Stability against breakup of a negative biexciton with hole mass 2 and electron masses 2, 2 and 1

Five point charges move in continuous three-dimensional space, with H = Σ pᵢ²/2mᵢ + Σᵢ<ⱼ qᵢqⱼ/rᵢⱼ and ħ = 1. Particles 1 to 5 have charges +1, +1, −1, −1, −1 and masses 2, 2, 2, 2, 1. E is the bottom of the spectrum, at zero total momentum, with identical particles symmetric in space. Labels such as 13 name groups of particles. Is there a bound state, and by how much?

All bounds are rounded outwards (lower ones down, upper ones up). Percentages come from the printed numbers and, except the first trial function's, are rounded down.

By the HVZ theorem the continuum starts at the lowest breakup into two fragments. A trial energy proves binding only against lower bounds on those. A fragment with no attraction counts as 0, and a pair with attraction −g/r and ν = 1/mᵢ + 1/mⱼ has −g²/(2ν). Triples are bounded below by a verified local energy (Barta) or by their pairs, and quadruples by a splitting into triples or by H₂'s clamped-nuclei curve. Upper bounds come from Gaussians or from their own breakups. Rounded outwards:
13, 14, 23, 24: g = 1, ν = 1, energy −0.5
15, 25: g = 1, ν = 1.5, energy [−0.33334, −0.33333]
123, 124: [−0.52759, −0.52400], at least 4.8% below its pair 13
125: [−0.35441, −0.35268], at least 5.8% below its pair 15
134, 234: [−0.52759, −0.52400], at least 4.8% below its pair 13
135, 145, 235, 245: [−0.50078, −0.50000], not shown to be below its pair 13
1234: [−1.14021, −1.03200]
1235, 1245: [−0.96587, −0.86137]
1345, 2345: [−0.66881, −0.52400]

The breakups, up to symmetry, are:
fragments | their charges | energy
1234 + 5 | 0, −1 | [−1.14021, −1.03200]
135 + 24 | −1, 0 | [−1.00078, −1.00000]
1235 + 4 | 0, −1 | [−0.96587, −0.86137]
134 + 25 | −1, 0 | [−0.86093, −0.85733]
123 + 45 | +1, −2 | [−0.52759, −0.52400]
1345 + 2 | −2, +1 | [−0.66881, −0.52400]
125 + 34 | +1, −2 | [−0.35441, −0.35268]
345 + 12 | −3, +2 | 0
The lowest is 1234 + 5.

A first trial function is exp(−Σ aᵢⱼrᵢⱼ²), with a₁₃ = a₁₄ = a₂₃ = a₂₄ = 0.12, a₁₅ = a₂₅ = 8.5×10⁻⁴ and the rest zero. Its kinetic energy is (3/2)Σaν ≈ (3/2)(4 × 0.12 × 1 + 2 × 8.5×10⁻⁴ × 1.5) ≈ 0.724. Each ⟨1/r⟩ is √(8/(πΩ)), where Ω is the pair's resistance in a network of conductances aᵢⱼ: Ω₁₂ = 8.304, Ω₁₃ = Ω₁₄ = Ω₂₃ = Ω₂₄ = 6.243, Ω₁₅ = Ω₂₅ = 590.3, Ω₃₄ = 8.333, Ω₃₅ = Ω₄₅ = 592.4. The potential energy is 0.5538 − 4 × 0.6387 − 2 × 0.06568 + 0.5528 + 2 × 0.06556 ≈ −1.448. The total, about −0.724, is 37% short of −1.14021.

Sums of such Gaussians, symmetrized and with every aᵢⱼ locally optimized as a random search adds terms, under a growing cap on their widths, give in ball arithmetic the upper bounds U. Margins are relative, and rounded down.
Gaussians | U | margin below −1.14021 | below −1.03200 (no proof) | seconds
1 | −0.909 | −20.3% | −12.0% | 0.1
4 | −1.000 | −12.3% | −3.11% | 0.5
12 | −1.027 | −9.93% | −0.485% | 1.3
35 | −1.03113 | −9.57% | −0.0844% | 3.3
100 | −1.03249 | −9.45% | 0.0474% | 10
300 | −1.03305 | −9.40% | 0.101% | 44

The best U is 0.0011 below the fragments' own upper bound, but two upper bounds prove nothing. Binding stays unproved until 1234 + 5 can be shown to lie above −1.03305. A separate splitting of H into triples gives E ≥ −1.5417, so the binding energy is at most 0.510.

In the last trial state (⟨1/r⟩ is rounded so as to raise the energy, and ⟨r⟩ is uncertified):
pairs | qᵢqⱼ | ⟨1/r⟩ | ⟨r⟩ | ⟨r⟩ of the pair alone
12 | +1 | 0.44096 | 3.00 | –
13, 14, 23, 24 | −1 | 0.72488 | 2.27 | 1.50
15, 25 | −1 | 0.16423 | 13.0 | 2.25
34 | +1 | 0.43533 | 3.04 | –
35, 45 | +1 | 0.14281 | 13.2 | –